Building Bazley's bound for ¹A₁′, ³E′ and ¹E′ in two electrons on four charges 2/3 (centred triangle, R = 2.5 bohr)

Two electrons move in the continuum around fixed point charges: X(2), X(3) and X(4) form an equilateral triangle, at a distance R from X(1) at its centre, where R = 2.5. In atomic units Ĥ = h₁ + h₂ + 1/r₁₂, with h = −∇²/2 − (2/3)/r_X(1) − (2/3)/r_X(2) − (2/3)/r_X(3) − (2/3)/r_X(4). Energies omit the Coulomb energy among the centres, 3·(4/9)/2.5 + 3·(4/9)/4.33 ≈ 0.841. The point group is D3h, with X(1) at (0, 0, 0), X(2) at (2.50, 0, 0), X(3) at (−1.25, 2.17, 0) and X(4) at (−1.25, −2.17, 0). In each of the sectors ¹A₁′ (totally symmetric), ³E′ (transforming like x) and ¹E′, the levels are E₀ ≤ E₁ ≤ …, with each multiplet counted once. Which configurations carry the lower bound on E₀?

Bounds are rounded outwards (lower ones down, upper ones up). Gaps and percentages come from the printed numbers.

The states of h below −0.161 are counted by the eigenvalues above 1 of its Birman–Schwinger kernel. Expanding that in 1540 Sturmians, with a bound on the rest, shows that eigenvalue number 31 is at most 0.966, so there are only 30: 7×a₁′ + 6×e′ + 4×a₂″ + 3×e″ + a₂′. Gaussian orbitals |i⟩ approximate those, and 2×a₁′ + 2×e′ + e″ more, marked °, allow for correlation. Bounds on their residuals prove h ≥ Σ eᵢ|i⟩⟨i| − 0.161(1 − P), where P projects on all 38. These are the main ones used below, with their radius about the centre of charge, their mean inverse distance from each kind of centre (which shows where they sit) and their e:

orbital | √⟨r²⟩ | ⟨1/r_X(1)⟩ | ⟨1/r_X(2)⟩ | e
1a₁′ | 2.03 | 0.76 | 0.41 | −1.0043
1e′ | 3.02 | 0.40 | 0.44 | −0.7104
1a₂″ | 3.43 | 0.37 | 0.29 | −0.5328
2a₁′ | 3.93 | 0.49 | 0.32 | −0.5054
2e′ | 4.3 | 0.28 | 0.28 | −0.4073
3a₁′ | 4.9 | 0.25 | 0.25 | −0.3616
3e′ | 6.3 | 0.21 | 0.20 | −0.3218
6e′ | 11 | 0.13 | 0.12 | −0.1890
8e′° | 5.7 | 0.44 | 0.32 | −0.0608

Without repulsion a configuration has its bare energy, the sum of its e. A state with an electron outside P is only known to lie above −1.0043 − 0.161 = −1.1653, a ceiling on every bound from these orbitals. Bazley's projection restores part of the repulsion: by Cauchy–Schwarz, 1/r₁₂ is at least the operator that is (Q r₁₂ Q)⁻¹ on a set Q of configurations and 0 elsewhere, so that replacement lowers every level. A bound is set either by an eigenvalue of the matrix inside Q or by something left outside. Q starts from the lowest configuration. Each later step adds the lowest one outside if that holds the bound down, and otherwise the one that gains most at that step. The first few give a certificate: with their bare energies D on a diagonal and a rounded matrix M ≥ Q r₁₂ Q, completing squares in D + M⁻¹ − x leaves as many negative ones as there are eigenvalues below x. That is done with the exact M⁻¹ and shown rounded, without terms under 0.0005, and rounding M and x can leave it a little below the table's row for the same configurations. The conclusions use each table's last row, and not these short certificates.

¹A₁′ has 9·10/2 (a₁′⊗a₁′) + 8·9/2 (e′⊗e′) + 4·5/2 (a₂″⊗a₂″) + 4·5/2 (e″⊗e″) + 1·2/2 (a₂′⊗a₂′) = 102 configurations. From above, 128 correlated Gaussians give −1.5913, which leaves 0.4173 to recover from bare (1a₁′)².

added to Q | its bare energy | bound set by | E₀ ≥ | recovered
(1a₁′)² | −1.0043 − 1.0043 = −2.0086 | Q's matrix | −1.6259 | 91.7%
1a₁′ 2a₁′ | −1.0043 − 0.5054 = −1.5097 | Q's matrix | −1.6183 | 93.5%
(1e′)² | −0.7104 − 0.7104 = −1.4208 | Q's matrix | −1.6126 | 94.9%
(1a₂″)² | −0.5328 − 0.5328 = −1.0656 | Q's matrix | −1.6111 | 95.3%
1e′ 3e′ | −0.7104 − 0.3218 = −1.0322 | Q's matrix | −1.6101 | 95.5%
1e′ 8e′° | −0.7104 − 0.0608 = −0.7712 | Q's matrix | −1.6091 | 95.7%
1e′ 6e′ | −0.7104 − 0.1890 = −0.8994 | Q's matrix | −1.6084 | 95.9%
all 102 |  | Q's matrix | −1.6003 | 97.8%

For the first three, with x = −1.615:

rows of M | rows of M⁻¹, to four decimals | diagonal of D + M⁻¹ − x
2.62  −0.82  0.63 | 0.4190  0.0752  −0.0575 | 0.0254
−0.82  3.92  −0.85 | 0.0752  0.2829  0.0555 | 0.3882
0.63  −0.85  3.48 | −0.0575  0.0555  0.3113 | 0.5055

The quadratic form is about 0.506(v₃ − 0.114v₁ + 0.110v₂)² + 0.382(v₂ + 0.213v₁)² + 0.0015v₁². Outside Q nothing is below 1a₁′ 3a₁′ at −1.3659, so E₀ ≥ −1.615, against the table's −1.6126.

³E′ has 9·8 (a₁′⊗e′) + 8·7/2 (e′⊗e′) + 8·1 (e′⊗a₂′) + 4·4 (a₂″⊗e″) + 4·3/2 (e″⊗e″) = 130 configurations. From above, 128 correlated Gaussians give −1.4341, which leaves 0.2806 to recover from bare 1a₁′ 1e′.

added to Q | its bare energy | bound set by | E₀ ≥ | recovered
1a₁′ 1e′ | −1.0043 − 0.7104 = −1.7147 | Q's matrix | −1.4522 | 93.5%
1e′ 2a₁′ | −0.7104 − 0.5054 = −1.2158 | Q's matrix | −1.4467 | 95.5%
1e′ 2e′ | −0.7104 − 0.4073 = −1.1177 | Q's matrix | −1.4451 | 96.1%
1a₁′ 3e′ | −1.0043 − 0.3218 = −1.3261 | Q's matrix | −1.4436 | 96.6%
1a₁′ 8e′° | −1.0043 − 0.0608 = −1.0651 | Q's matrix | −1.4427 | 96.9%
1a₁′ 6e′ | −1.0043 − 0.1890 = −1.1933 | Q's matrix | −1.4420 | 97.2%
2a₁′ 3e′ | −0.5054 − 0.3218 = −0.8272 | Q's matrix | −1.4416 | 97.3%
all 130 |  | Q's matrix | −1.4368 | 99.0%

For the first three, with x = −1.447:

rows of M | rows of M⁻¹, to four decimals | diagonal of D + M⁻¹ − x
3.82  −0.85  −0.46 | 0.2744  0.0448  0.0219 | 0.0067
−0.85  5.00  0.43 | 0.0448  0.2088  −0.0142 | 0.4400
−0.46  0.43  4.89 | 0.0219  −0.0142  0.2078 | 0.5371

The quadratic form is about 0.537(v₃ + 0.041v₁ − 0.026v₂)² + 0.440(v₂ + 0.103v₁)² + 0.0011v₁². Outside Q nothing is below 1a₁′ 2e′ at −1.4116, so E₀ ≥ −1.447, against the table's −1.4451.

¹E′ has 9·8 (a₁′⊗e′) + 8·9/2 (e′⊗e′) + 8·1 (e′⊗a₂′) + 4·4 (a₂″⊗e″) + 4·5/2 (e″⊗e″) = 142 configurations. From above, 128 correlated Gaussians give −1.3524, which leaves 0.3623 to recover from bare 1a₁′ 1e′.

added to Q | its bare energy | bound set by | E₀ ≥ | recovered
1a₁′ 1e′ | −1.0043 − 0.7104 = −1.7147 | (1e′)² | −1.4208 | 81.1%
(1e′)² | −0.7104 − 0.7104 = −1.4208 | 1a₁′ 2e′ | −1.4116 | 83.7%
1a₁′ 2e′ | −1.0043 − 0.4073 = −1.4116 | Q's matrix | −1.3743 | 94.0%
1a₁′ 8e′° | −1.0043 − 0.0608 = −1.0651 | Q's matrix | −1.3718 | 94.6%
1e′ 2e′ | −0.7104 − 0.4073 = −1.1177 | Q's matrix | −1.3693 | 95.3%
1a₁′ 3e′ | −1.0043 − 0.3218 = −1.3261 | Q's matrix | −1.3671 | 95.9%
1a₁′ 6e′ | −1.0043 − 0.1890 = −1.1933 | Q's matrix | −1.3655 | 96.4%
all 142 |  | Q's matrix | −1.3595 | 98.0%

For the first four, with x = −1.374:

rows of M | rows of M⁻¹, to four decimals | diagonal of D + M⁻¹ − x
2.93  −0.57  0.06  −0.43 | 0.3559  0.0520  0.0033  0.0313 | 0.0152
−0.57  3.92  −0.64  0.04 | 0.0520  0.2689  0.0383  0.0030 | 0.2221
0.06  −0.64  4.42  −0.08 | 0.0033  0.0383  0.2318  0.0038 | 0.1942
−0.43  0.04  −0.08  4.83 | 0.0313  0.0030  0.0038  0.2099 | 0.5188

The quadratic form is about 0.519(v₄ + 0.060v₁ + 0.006v₂ + 0.007v₃)² + 0.222(v₂ + 0.233v₁ + 0.172v₃)² + 0.188(v₃ − 0.031v₁)² + 0.0011v₁². Outside Q nothing is below 1a₁′ 3e′ at −1.3261, so E₀ ≥ −1.374, against the table's −1.3718.

Taking out of the full Q every configuration with an orbital of one symmetry lowers the bounds by:

orbitals | ¹A₁′ | ³E′ | ¹E′
a₁′ | 0.4083 (to bare (1a₁′)²) | 0.2779 (to bare 1a₁′ 1e′) | 0.3552 (to bare 1a₁′ 1e′)
e′ | 0.0105 | 0.2779 (to bare 1a₁′ 1e′) | 0.3552 (to bare 1a₁′ 1e′)
a₂″ | 0.0023 | 0.0008 | 0.0019
e″ | 0.0004 | 0.0008 | 0.0019
a₂′ | under 0.0001 | 0.0001 | 0.0001

The full bounds took 29 s. In the vector that attains each (uncertified), the slack comes from the projected repulsion and from replacing h by e. Those two parts reach from the unrounded bound up to that vector's own true energy, and so need not add up to the gap to the Gaussians' upper bound. That gap is also given relative to the ionization energy (the ion's ground energy, from a separate trial function, less this level's upper bound: −1.004 + 1.591 = 0.587 for ¹A₁′, −1.004 + 1.434 = 0.430 for ³E′, −1.004 + 1.352 = 0.348 for ¹E′).

sector | leading weights | true − projected repulsion | ⟨h₁ + h₂⟩ − bare | gap
¹A₁′ | (1a₁′)² 0.903, 1a₁′ 2a₁′ 0.063, (1e′)² 0.025 | 0.3665 − 0.3545 = 0.0120 | 0.0009 | 0.0090 (1.5%)
³E′ | 1a₁′ 1e′ 0.966, 1e′ 2a₁′ 0.014, 1a₁′ 3e′ 0.011 | 0.2632 − 0.2609 = 0.0023 | 0.0010 | 0.0027 (0.63%)
¹E′ | 1a₁′ 1e′ 0.859, (1e′)² 0.062, 1a₁′ 3e′ 0.056 | 0.3106 − 0.3018 = 0.0088 | 0.0016 | 0.0071 (2.0%)